Quantum bond vibrations in cyclopropenyl, C₃H₃

In a Su–Schrieffer–Heeger model without Coulomb terms, 3 π electrons in all, each of spin ½, move on 3 carbon atoms, bonded along 1–2–3–1. The one-electron matrix h has −t on each of the 3 bonds, and each t is the coordinate of its own untruncated oscillator, with the potential (t − 1)²/κ and the quantum ω. In units of an unstrained bond's hopping, κ = 0.6 and ω = 0.1. Enclose the ground energy E, counted from the free oscillators' zero-point energy.

Bounds are rounded outwards (lower ones down, upper ones up), and both terms of a bond's energy are rounded so as to lower it. The tables' gaps come from the printed numbers.

At t = 1, det(x + h) = (x + 1)²(x − 2). The occupied Hückel levels are −2.000, 1.000, the last singly, which give −3.000. A Lewis structure that doubles 1–3, at t = 1.6, gives E ≤ −1·2.6 = −2.6.

At any geometry the electrons' energy is at least −tr|X|, with X = h − μ, and tr|X| ≤ tr(A + XA⁻¹X)/2 for every matrix A > 0. That is quadratic in the t's, so H lies above a set of softened harmonic oscillators. For μ = 0 and a diagonal A, each atom adds −A/2. A bond gains −ct², with c the mean of 1/A on its two atoms, and its ground energy is −c/(1 − κc) + (ω/2)(√(1 − κc) − 1).
A = 2, as in McClelland's bound, gives E ≥ −3·1 − 3(0.7143 + 0.0082) = −5.1675.

From above, relaxing the bonds to t = 1 + κp, with p the bond order, moves the levels to −2.60, 1.08, at an elastic cost of 0.569. From the unrounded levels, that determinant gives E ≤ −3.560, and mixing in states with one phonon and one electron–hole pair gives E ≤ −3.580 (20 ms). The tables give upper minus lower bound relative to the upper bound's gain over Hückel, here 0.580. The choice A = |X|, with μ at the Fermi level, makes the inequality exact at one geometry, but here μ lies on the half-filled level, so |X| is singular. The first row is worked above, and the last bound is a separate certificate with a full matrix A.
A | E ≥ | gap
a number | −5.1675 | 274%
optimized (10 ms) | −3.944 | 63%

The optimized A leaves frequencies of 0.13, 0.13, 0.71 times ω. Against the determinant it loses 0.384, 73% of that in the potential's minimum and 27% in zero-point energy, while the phonon admixture gains 0.020. Uncertified:
bonds | relaxed t | mean t in the lower bound
1–2 | 1.08 | 1.30
1–3, 2–3 | 1.41 | 1.30

one change | range of relaxed t | E ≥, optimized A | E ≤ | gap
ω = 0.03 | as above | −3.870 | −3.567 | 53%
ω = 0.3 | as above | −4.125 | −3.606 | 86%
ω = 0.5 | as above | −4.272 | −3.623 | 104%
ω = 1 | as above | −4.563 | −3.651 | 140%
κ = 0.1 | 1.02 to 1.07 | −3.218 | −3.102 | 114%
κ = 0.2 | 1.03 to 1.13 | −3.370 | −3.199 | 86%
κ = 0.3 | 1.04 to 1.20 | −3.516 | −3.294 | 76%
κ = 1.2 | 1.13 to 1.83 | −4.801 | −4.158 | 56%
κ = 1.5 | 1.15 to 2.04 | −5.233 | −4.449 | 54%